Cutting planes from counting electrons and coupling spins: 9 electrons in 8 orbitals of the radical [N]=C=C=S with its C3–S bond stretched to 3.45 Å

The radical C₂NS (SMILES [N]=C=C=S, with its heavy atoms numbered from the left), with its C3–S bond stretched from 1.55 to 3.45 Å. It lies along z. Bond lengths in Å: N–C2 1.17; C2–C3 1.32. We keep 9 electrons in 8 localized ROHF/6-31G orbitals of the doublet, and freeze the other 26. Filled in the mean field: 1 = πx(N–C2), 2 = sp(C3), 3 = py(S), 4 = px(S). Half filled: 5 = px(N) − px(C3). Empty: 6 = pz(S), 7 = py(C3), 8 = πx*(N–C2–C3).

H = Σ h_pq E_pq + ½ Σ (pq|rs)(E_pq E_rs − δ_qr E_ps), where E_pq = a_p†a_q + b_p†b_q, and a and b annihilate up and down electrons. Our bounds are for this finite model, defined by these rounded integrals, with h_pq = h_qp, (pq|rs) = (qp|rs) = (rs|pq) and all others zero. Repulsion integrals under 2 were replaced by their mean field. All energies are in millihartree.
h11 = −2226, h22 = −2793, h33 = −2347, h44 = −2347, h55 = −2445, h66 = −2397, h77 = −2501, h88 = −1908, h14 = −1, h15 = 199, h18 = 84, h26 = 30, h37 = −1, h45 = 2, h48 = −1, h58 = 185
(11|11) = 504, (11|22) = 233, (11|33) = 99, (11|44) = 99, (11|55) = 319, (11|66) = 103, (11|77) = 284, (11|88) = 482, (22|22) = 642, (22|33) = 170, (22|44) = 170, (22|55) = 476, (22|66) = 189, (22|77) = 545, (22|88) = 310, (33|33) = 471, (33|44) = 419, (33|55) = 137, (33|66) = 421, (33|77) = 146, (33|88) = 110, (44|44) = 471, (44|55) = 137, (44|66) = 421, (44|77) = 146, (44|88) = 110, (55|55) = 478, (55|66) = 148, (55|77) = 473, (55|88) = 372, (66|66) = 475, (66|77) = 159, (66|88) = 117, (77|77) = 588, (77|88) = 352, (88|88) = 507
(12|12) = 3, (15|15) = 64, (17|17) = 3, (18|18) = 123, (25|25) = 69, (26|26) = 6, (27|27) = 88, (28|28) = 22, (34|34) = 26, (36|36) = 26, (46|46) = 26, (57|57) = 24, (58|58) = 88, (78|78) = 7
(11|15) = 60, (11|18) = 10, (11|26) = −12, (11|37) = 3, (11|45) = −2, (11|58) = 86, (22|15) = −81, (22|18) = −16, (22|26) = −43, (22|37) = 6, (22|45) = −5, (22|48) = 2, (22|58) = −129, (33|15) = −14, (33|18) = −5, (33|26) = 17, (33|37) = −7, (33|45) = 5, (33|48) = −2, (33|58) = −19, (44|15) = −14, (44|18) = −5, (44|26) = 17, (44|37) = −6, (44|45) = 6, (44|48) = −2, (44|58) = −20, (55|15) = −56, (55|18) = −5, (55|26) = −31, (55|37) = 5, (55|45) = −5, (55|48) = 2, (55|58) = −79, (66|15) = −16, (66|18) = −5, (66|26) = 20, (66|37) = −6, (66|45) = 5, (66|48) = −2, (66|58) = −23, (77|15) = −75, (77|18) = −31, (77|26) = −37, (77|37) = 6, (77|45) = −5, (77|48) = 2, (77|58) = −100, (88|15) = 17, (88|18) = −34, (88|26) = −18, (88|37) = 4, (88|45) = −3, (88|58) = 48
(12|25) = −13, (12|28) = 6, (15|18) = 59, (15|26) = 6, (15|58) = 60, (17|57) = −5, (17|78) = 2, (18|58) = 22, (23|27) = 2, (23|36) = 2, (24|25) = −2, (24|46) = 2, (25|28) = −37, (25|56) = −6, (25|68) = 4, (26|58) = 11, (27|67) = −8, (28|56) = 3, (28|68) = −2, (57|78) = −11

How far can a lower bound on the energy E of the lowest doublet be raised by linear inequalities that can be derived by hand, with no new matrix conditions? The variational 2-RDM (two-electron reduced density matrix) lower bound, or bootstrap, is a semidefinite program. Its unknowns are the one- and two-body moments (expectation values), and it minimizes ⟨H⟩ under conditions that the true state meets. The moments that it finds, the minimizer, need not be those of any state. They can be taken real, and averaged over spin rotations and the changes of orbitals' signs that leave H unchanged. For an open shell, averaging over rotations makes the program smaller but the bound weaker. We start with the sum rules ⟨N⟩ = 9, ⟨E_pq N⟩ = 9⟨E_pq⟩ and ⟨S²⟩ = ¾, and with ⟨O†O⟩ ≥ 0 for every O that removes two electrons (the P condition), adds two (Q) or moves one (G). At each step we try several further conditions, and keep the cheapest that gains at least half as much as the best.

For orbital 1, say, α1 = a1†a1, β1 = b1†b1, α1′ = 1 − α1, n1 = E11, m1 = 2 − n1, q1 = n1 − 1, S1 is its spin, and z1, s1 and d1 project on zero, single and double occupation. A configuration lists the number of electrons in each orbital. The upper bound comes from a truncated configuration-interaction (CI) trial state, here CISD (up to two electrons moved from 22211100), at −13193.800. Its main configurations, with their weights rounded down, are 22211100 92.8%, 12211101 2.3%, 20211120 1.8%, 02211102 1.4%, 12212100 0.55%, 02212101 0.45%. We build several such states with the help of full CI, which is affordable here, and pick one with a small error. Full CI also guides the search, by showing how much is left to gain. Numbers are computed in floating point unless they are called proved. Proved bounds are rounded outwards. Unproved energies and gains can be off by 1 in their last digit, as we round them so that they add up. Working uses the printed numbers, an expectation value given without working uses the unrounded moments, and a 0 may be a small number rounded.

Step 1. P, Q and G give −13209.704, which leaves a gap of 15.904. We show a few of the moments, rounded, in units of 10⁻³. We mostly pick ones that differ a lot from the trial state's, or that a test below depends on.
moment | meaning | trial state | minimizer
d8 | πx*(N–C2–C3) doubly occupied | 15 | 32
m3 | holes in py(S) | 0 | 167
s4 | px(S) singly occupied | 999 | 862
z1 | πx(N–C2) empty | 19 | 33
S5·S8 | spin correlation of orbital 5 and πx*(N–C2–C3) | −14 | −27
E85 | an electron from orbital 5 to πx*(N–C2–C3) | 53 | 78
E72² | a pair from sp(C3) to py(C3) | −264 | −374
Against the trial state, the minimizer changes the terms of H that move no electrons by +28.65. Among the others, it saves most on moving a pair from sp(C3) to py(C3) (−9.70), then an electron from orbital 5 to πx*(N–C2–C3) (−8.73), then a pair from πx(N–C2) to πx*(N–C2–C3) (−5.19).

To find the numbered tests, we scan thousands of simple inequalities at the minimizer, and pick a few that it breaks, favouring short ones with a large estimated gain.

(1) Let T = S1 + S5 + S8, the spin of πx(N–C2), orbital 5 and πx*(N–C2–C3), and X = s5 − s1 − s8. If just 5 is singly occupied, X = 1 and a spin is left over, so T² ≥ ¾. Otherwise X ≤ 0. So T² ≥ ¾X.
⟨T² − ¾X⟩ = ⟨(3/2) s1 + (3/2) s8 + 2 S1·S5 + 2 S1·S8 + 2 S5·S8⟩ = (3/2)(16) + (3/2)(9) + 2(−23) + 2(2) + 2(−27) = −58.5, which is impossible. The trial state gives 54. Mixing in 58.5/112.5 ≈ 52% of the trial state would repair it, so alone it can close at most that much of the gap.

(2) W = 3 S5·S8 + S4·S8 vanishes unless πx*(N–C2–C3) has an unpaired electron. If only orbital 5 has one too, W ≥ −9/4, and if only 4 has, W ≥ −¾. If both have, W is 1 in the quartet and −1 ± ½√7 in the doublets. So, rounding down, W ≥ −(19/8) s8.
⟨(19/8) s8 + 3 S5·S8 + S4·S8⟩ = (19/8)(9) + 3(−27) + (−2) ≈ −62, which is impossible. The trial state gives 20.9. So alone it can close at most 62/82.9 ≈ 75% of the gap.

(3) X = α5 + α8 − β8 takes integer values, so X(X − 1) ≥ 0.
⟨½X(X − 1)⟩ = ⟨β8 + α5α8 − α5β8 − α8β8⟩ = 37 + 5 − 23 − 32 = −13, which is impossible. The trial state gives 6. So alone it can close at most 13/19 ≈ 68% of the gap.

A triangle inequality says that the probabilities of an occupation pattern on three spin orbitals and of its opposite have a nonnegative sum.
A condition's cost is its number of Lagrange multipliers: one for an equation or inequality, and r(r + 1)/2 for each spin block with r rows, which makes 6304 for P, Q and G. Its gain is the rise in the bound when we add it and solve again.
condition | cost | gain
(1) alone | 1 | 0.960
(2) alone | 1 | 1.177
(3) alone | 1 | 1.500
(3) for every choice of orbitals | 56 | 1.832
(1) for every choice of orbitals | 168 | 1.036
(2) for every choice of orbitals | 336 | 1.925
all triangle inequalities | 1120 | 3.311
We keep (3) for every choice of orbitals, and the gap falls to 14.072.

Step 2.
moment | meaning | trial state | minimizer
m3 | holes in py(S) | 0 | 147
z1 | πx(N–C2) empty | 19 | 31
z2 | sp(C3) empty | 20 | 44
m1n8 | holes in πx(N–C2) times electrons in πx*(N–C2–C3) | 92 | 124
E72² | a pair from sp(C3) to py(C3) | −264 | −368

(4) X = α5 + α8 − α1′ takes integer values, so X(X − 1) ≥ 0.
⟨½X(X − 1)⟩ = ⟨α1′ − α1′α5 − α1′α8 + α5α8⟩ = 42 − 29 − 30 + 10 = −7, which is impossible. The trial state gives 0.8.

(5) The spin of py(C3) can couple to sp(C3) only while that holds one electron, and S2·S7 is −¾ in a singlet and ¼ in a triplet. So S2·S7 ≤ ¼ s2.
⟨¼ s2 − S2·S7⟩ = ¼(7) − 5 = −3.25, which is impossible. The trial state gives 0.2.

(6) The spin of πx(N–C2) can't pair fully with px(S), orbital 5 and pz(S) at once. They have spin j ≤ 3/2, and its product with a spin ½ is at least −(j + 1)/2. So S1·(S4 + S5 + S6) ≥ −(5/4) s1.
⟨(5/4) s1 + S1·S4 + S1·S5 + S1·S6⟩ = (5/4)(23) + (−17) + (−17) + (−17) = −22.25, which is impossible. The trial state gives 3.1.

condition | cost | gain
(4) alone | 1 | 1.173
(5) alone | 1 | 0.274
(6) alone | 1 | 0.068
(4), (5) and (6) | 3 | 1.440
(4) for every choice of orbitals | 56 | 1.202
(5) for every choice of orbitals | 56 | 1.018
(2) for every choice of orbitals | 336 | 0.144
all triangle inequalities | 1120 | 1.479
The last addition has cut the gain of (2) for every choice of orbitals from 1.925 to 0.144. We keep (4) alone, and the gap falls to 12.899.

Step 3. The unit is now 10⁻⁴.
moment | meaning | trial state | minimizer
m3 | holes in py(S) | 0 | 1338
S2·S5 | spin correlation of sp(C3) and orbital 5 | −5 | 140
E52² | a pair from sp(C3) to orbital 5 | −21 | −90
E72² | a pair from sp(C3) to py(C3) | −2638 | −3661
E81² | a pair from πx(N–C2) to πx*(N–C2–C3) | −2338 | −2835

(7) An orbital that is empty or doubly occupied acts as a spin ½ (Anderson's pseudospin), which adding a pair flips. W = ¼[(n2 − 1)(n5 − 1) − (E25² + E52²)] is a product of the pseudospins of sp(C3) and orbital 5. It is ¼ or −¾ if neither is singly occupied, and otherwise 0. So W ≤ ¼(1 − s5).
⟨¼(1 − s5) − W⟩ = ⟨¼ − ¼ q5 − ¼ s5 + ¼ m2q5 + ½ E52²⟩ = 2500 − ¼(111) − ¼(9752) + ¼(−69) + ½(−90) = −28, which is impossible. The trial state gives 9.3. So alone it can close at most 28/37.3 ≈ 75% of the gap.

(8) The spin of orbital 5 can couple to sp(C3) only while that holds one electron. So S2·S5 ≤ ¼ s2.
⟨¼ s2 − S2·S5⟩ = ¼(60) − 140 = −125, which is impossible. The trial state gives 6.6.

(9) Let F be the part of H on πx(N–C2), orbital 5 and πx*(N–C2–C3), with the mean field of electrons outside (2 in orbital 2, 2 in orbital 3, 1 in orbital 4, 1 in orbital 6), which makes h11 = −1363, h55 = −1003, h88 = −863, h15 = −8, h18 = 26 and h58 = −117.
Diagonalizing it for each number of electrons and spin that can occur there, and rounding down to eighths, shows that F is at least: (0, 0) 0, (1, ½) −1364.375, (2, 0) −2275.875, (2, 1) −2142.625, (3, ½) −2683.375, (3, 3/2) −2331, (4, 0) −2653.375, (4, 1) −2389.875, (5, ½) −1978.75, (6, 0) −827.
With X = n1 + n5 + n8 − 3 and T = S1 + S5 + S8, it follows that F ≥ L = −2699.875 − 189 X + 235 X² + 22 T². This is a subsystem constraint.
As plain numbers, the minimizer has ⟨F⟩ = −2678.73, ⟨X⟩ = 0.0035, ⟨X²⟩ = 0.0291 and ⟨T²⟩ = 0.7282, so ⟨F − L⟩ = −2678.73 + 2699.875 + 189(0.0035) − 235(0.0291) − 22(0.7282) ≈ −1.05, which is impossible. The trial state gives 1.25. So alone it can close at most 1.05/2.3 ≈ 46% of the gap.

condition | cost | gain
(7) alone | 1 | 0.043
(8) alone | 1 | 0.457
(9) alone | 1 | 0.079
(7), (8) and (9) | 3 | 0.551
(7) for every choice of orbitals | 56 | 0.044
(8) for every choice of orbitals | 56 | 1.053
(5) for every choice of orbitals | 56 | 1.053
all triangle inequalities | 1120 | 0.306
We keep (7), (8) and (9), and the gap falls to 12.348.

Step 4.
moment | meaning | trial state | minimizer
m3 | holes in py(S) | 0 | 1190
z2 | sp(C3) empty | 204 | 418
m2n7 | holes in sp(C3) times electrons in py(C3) | 756 | 1530
S5·S7 | spin correlation of orbital 5 and py(C3) | 0 | 149
E72² | a pair from sp(C3) to py(C3) | −2638 | −3458
Against the trial state, the minimizer changes the terms of H that move no electrons by +19.86. Among the others, it saves most on moving a pair from sp(C3) to py(C3) (−7.22), then a pair from πx(N–C2) to πx*(N–C2–C3) (−6.75), then an electron from orbital 5 to πx*(N–C2–C3) (−4.40).

(10) The spin of orbital 5 can couple to py(C3) only while that holds one electron. So S5·S7 ≤ ¼ s7.
⟨¼ s7 − S5·S7⟩ = ¼(210) − 149 = −96.5, which is impossible. The trial state gives 0.1.

(11) W = S2·S4 − 3 S2·S7 vanishes unless sp(C3) has an unpaired electron. If only orbital 4 has one too, W ≥ −¾, and if only 7 has, W ≥ −¾. If both have, W is −½ in the quartet and ½ ± ½√13 in the doublets. So, rounding down, W ≥ −(11/8) s2.
⟨(11/8) s2 + S2·S4 − 3 S2·S7⟩ = (11/8)(74) + (−56) − 3(58) ≈ −128, which is impossible. The trial state gives 12.1.

(12) X = α5 + β7 − α2′ takes integer values, so X(X − 1) ≥ 0.
⟨½X(X − 1)⟩ = ⟨α2′ − α2′α5 − α2′β7 + α5β7⟩ = 455 − 220 − 402 + 135 = −32, which is impossible. The trial state gives 1.9.

condition | cost | gain
(10) alone | 1 | 0.115
(11) alone | 1 | 0.039
(12) alone | 1 | 0.083
(10), (11) and (12) | 3 | 0.191
(10) for every choice of orbitals | 56 | 0.604
(5) for every choice of orbitals | 56 | 0.604
(12) for every choice of orbitals | 168 | 0.103
(11) for every choice of orbitals | 336 | 0.350
all triangle inequalities | 1120 | 0.134
We keep (10) for every choice of orbitals, and the gap falls to 11.744.

Step 5.
moment | meaning | trial state | minimizer
m3 | holes in py(S) | 0 | 872
s4 | px(S) singly occupied | 9986 | 9367
m2n7 | holes in sp(C3) times electrons in py(C3) | 756 | 1402
m2n8 | holes in sp(C3) times electrons in πx*(N–C2–C3) | 39 | 530
E72² | a pair from sp(C3) to py(C3) | −2638 | −3455

(13) X = α5 + β7 + α8 − α1′ − β2′ takes integer values, so X(X − 1) ≥ 0.
⟨½X(X − 1)⟩ = ⟨α1′ + β2′ + α1′β2′ − α1′α5 − α1′β7 − α1′α8 − β2′α5 − β2′β7 − β2′α8 + α5β7 + α5α8 + β7α8⟩ = 400 + 443 + 114 − 217 − 125 − 301 − 234 − 343 − 140 + 142 + 118 + 100 = −43, which is impossible. The trial state gives 3.7.

condition | cost | gain
(13) alone | 1 | 0.162
(5) for every choice of orbitals | 56 | 0.000
(11) for every choice of orbitals | 336 | 0.013
We keep (13) alone, and the gap falls to 11.582.

Erdahl's T1 condition is ⟨O†O + OO†⟩ ≥ 0 for any sum O of products of three annihilators. The three-body terms cancel. T2 is like T1, but for products of a creator followed by two annihilators. T2′ extends T2 by letting each of its two squares add its own single annihilators, on any of the same orbitals, to O.
These five additions cost 117, and close 27% of the gap. Leaving out each addition in turn would lose 0.073, 0.866, 0.127, 0.715 and 0.162. For comparison, P, Q and G would leave 4.970 with all of T1 at a cost of 15792, or 1.783 with all of T2′ at a cost of 164856. On top of all of T2′, our inequalities would add next to nothing.

For the member of the multiplet with Sz = S, which S₊ annihilates, instead of the average over rotations, P, Q and G alone would cost 18200 and leave an energy gap of 13.542.

For the conditions that we kept, the Lagrange multipliers write H as a constant plus terms with nonnegative expectation values (a sum-of-squares certificate, too long to print). Rounding them and the trial state, checking in exact arithmetic and rounding the result outwards proves −13205.382 ≤ E ≤ −13193.799.
Evaluating the certificate in the trial state shows where the remaining gap is, rounded so as to add up: 1.391 in P, 3.619 in Q, 5.995 in G, 0.034 in (3) for every choice of orbitals, 0.250 in (4), 0.218 in (7), (8) and (9), 0.053 in (10) for every choice of orbitals and 0.022 in (13). Full CI gives −13195.276, so 1.476 of the gap is the trial state's own error.